Testing whether energies add for an octic potential on the half-line

(a) A particle on the half-line x > 0, with ψ(0) = 0, has H = −d²/dx² + V with V = x⁸/2 + 9x⁶ + x⁴/2 (ħ²/2m = 1). E₀ is its lowest energy. Writing ψ = xf(x) makes f a radial function in 3 dimensions, with ∇²f = f″ + 2f′/x and weight x². Let e₁ and e₂ be the corresponding energies with V replaced by V₁ = x⁴/2 and by V₂ = x⁸/2 + 9x⁶. Prove or refute the claim E₀ ≥ e₁ + e₂.
(b) As in (a), with V = x⁸ + 9x⁶ + x⁴/2, V₁ = x⁸ and V₂ = 9x⁶ + x⁴/2.
(c) As in (a), with V = 9x⁸ + 9x⁶ + x⁴/2 and V₂ = 9x⁸ + 9x⁶.

Bounds are rounded outwards (lower ones down, upper ones up). Percentages and bounds on e₁ + e₂ come from the rounded numbers as printed.

(a) Adding the two Hamiltonians counts the kinetic energy twice, so the claim is not automatic. For real W(x), integrating ‖f′ + Wf‖² by parts gives H = A†A + U, with A = d/dx + W and U = V + div W − W², where div W = W′ + 2W/x (it is enough to treat f that vanish near x = 0). As A†A ≥ 0, H ≥ inf U, and a number lies under U if the difference can be written with no negative term.

For V₁. With W = ax, U = x⁴/2 − a²x² + 3a, and inf U is largest near a = 1.15. For W = x,
  div W = 3 and W² = x²
  U = x⁴/2 − x² + 3
  U − 5/2 = x⁴/2 − x² + 1/2 = (1/2)(x² − 1)² ≥ 0
so e₁ ≥ 5/2 = 2.5.

For V₂. With W = bx³ + ax, U = x⁸/2 + (9 − b²)x⁶ − 2abx⁴ + (5b − a²)x² + 3a, and inf U is largest near a = 2.43 and b = 1.79. For W = 7x³/4 + 5x/2,
  div W = 35x²/4 + 15/2 and W² = 49x⁶/16 + 35x⁴/4 + 25x²/4
  U = x⁸/2 + 95x⁶/16 − 35x⁴/4 + 5x²/2 + 15/2
  U − 7 = x⁸/2 + 95x⁶/16 − 35x⁴/4 + 5x²/2 + 1/2 = (x² − 3/4)²(x⁴/2 + 107x²/16 + 8/9) + x⁴/9 + 55x²/768 ≥ 0
so e₂ ≥ 7.

For V. The state f = e^(−ax²/2) has ⟨xⁿ⁺²⟩/⟨xⁿ⟩ = (n + 3)/(2a), and kinetic energy 3a/2. So ⟨H⟩ = 3a/2 + 945/(32a⁴) + 945/(8a³) + 15/(8a²), which has a minimum near a = 4.04, and a = 4 gives E₀ ≤ 6 + 945/8192 + 945/512 + 15/128 = 66177/8192 < 8.08.

So E₀ ≤ 8.08 < 9.50 ≤ e₁ + e₂, and the claim is false. Numerically (uncertified) e₁ ≈ 3.016, e₂ ≈ 7.612 and E₀ ≈ 7.736, so the sum is off by 37% of the zero-point energy.

(b) For V₁. With W = ax, U = x⁸ − a²x² + 3a, and inf U is largest near a = 1.68. For W = 3x/2,
  div W = 9/2 and W² = 9x²/4
  U = x⁸ − 9x²/4 + 9/2
  U − 31/10 = x⁸ − 9x²/4 + 7/5 = (x⁴ − 2/3)² + (4/3)(x² − 27/32)² + 73/11520 ≥ 0
so e₁ ≥ 31/10 = 3.1.

For V₂. With W = bx³ + ax, U = (9 − b²)x⁶ + (1/2 − 2ab)x⁴ + (5b − a²)x² + 3a, and inf U is largest near a = 2.45 and b = 1.75. For W = 7x³/4 + 5x/2,
  div W = 35x²/4 + 15/2 and W² = 49x⁶/16 + 35x⁴/4 + 25x²/4
  U = 95x⁶/16 − 33x⁴/4 + 5x²/2 + 15/2
  U − 36/5 = 95x⁶/16 − 33x⁴/4 + 5x²/2 + 3/10 = (95/16)x²(x² − 3/4)² + (21/32)(x² − 2/3)² + 9x²/256 + 1/120 ≥ 0
so e₂ ≥ 36/5 = 7.2.

For V. The state f = e^(−ax²/2) has ⟨xⁿ⁺²⟩/⟨xⁿ⟩ = (n + 3)/(2a), and kinetic energy 3a/2. So ⟨H⟩ = 3a/2 + 945/(16a⁴) + 945/(8a³) + 15/(8a²), which has a minimum near a = 4.11, and a = 4 gives E₀ ≤ 6 + 945/4096 + 945/512 + 15/128 = 33561/4096 < 8.20.

So E₀ ≤ 8.20 < 10.30 ≤ e₁ + e₂, and the claim is false. Numerically (uncertified) e₁ ≈ 4.756, e₂ ≈ 7.643 and E₀ ≈ 7.823, so the sum is off by 58% of the zero-point energy.

(c) For V₁. With W = ax, U = x⁴/2 − a²x² + 3a, and inf U is largest near a = 1.15. For W = x,
  div W = 3 and W² = x²
  U = x⁴/2 − x² + 3
  U − 5/2 = x⁴/2 − x² + 1/2 = (1/2)(x² − 1)² ≥ 0
so e₁ ≥ 5/2 = 2.5.

For V₂. With W = bx⁴ + ax, U = (9 − b²)x⁸ + 9x⁶ − 2abx⁵ + 6bx³ − a²x² + 3a, and inf U is largest near a = 3.08 and b = 2.94. For W = 44x⁴/15 + 46x/15,
  div W = 88x³/5 + 46/5 and W² = 1936x⁸/225 + 4048x⁵/225 + 2116x²/225
  U = 89x⁸/225 + 9x⁶ − 4048x⁵/225 + 88x³/5 − 2116x²/225 + 46/5
  U − 43/5 = (x − 1)²[(x − 1/2)²(89x⁴/225 + 89x³/75 + 9967x²/900 + 2693x/225 + 353/240) + (1/8)(x − 4/3)² + 43x/3600 + 29/2880] + x⁶/5 ≥ 0
so e₂ ≥ 43/5 = 8.6.

For V. The state f = e^(−ax²/2) has ⟨xⁿ⁺²⟩/⟨xⁿ⟩ = (n + 3)/(2a), and kinetic energy 3a/2. So ⟨H⟩ = 3a/2 + 8505/(16a⁴) + 945/(8a³) + 15/(8a²), which has a minimum near a = 4.83, and a = 5 gives E₀ ≤ 15/2 + 1701/2000 + 189/200 + 3/40 = 18741/2000 < 9.38.

So E₀ ≤ 9.38 < 11.10 ≤ e₁ + e₂, and the claim is false. Numerically (uncertified) e₁ ≈ 3.016, e₂ ≈ 8.714 and E₀ ≈ 8.805, so the sum is off by 33% of the zero-point energy.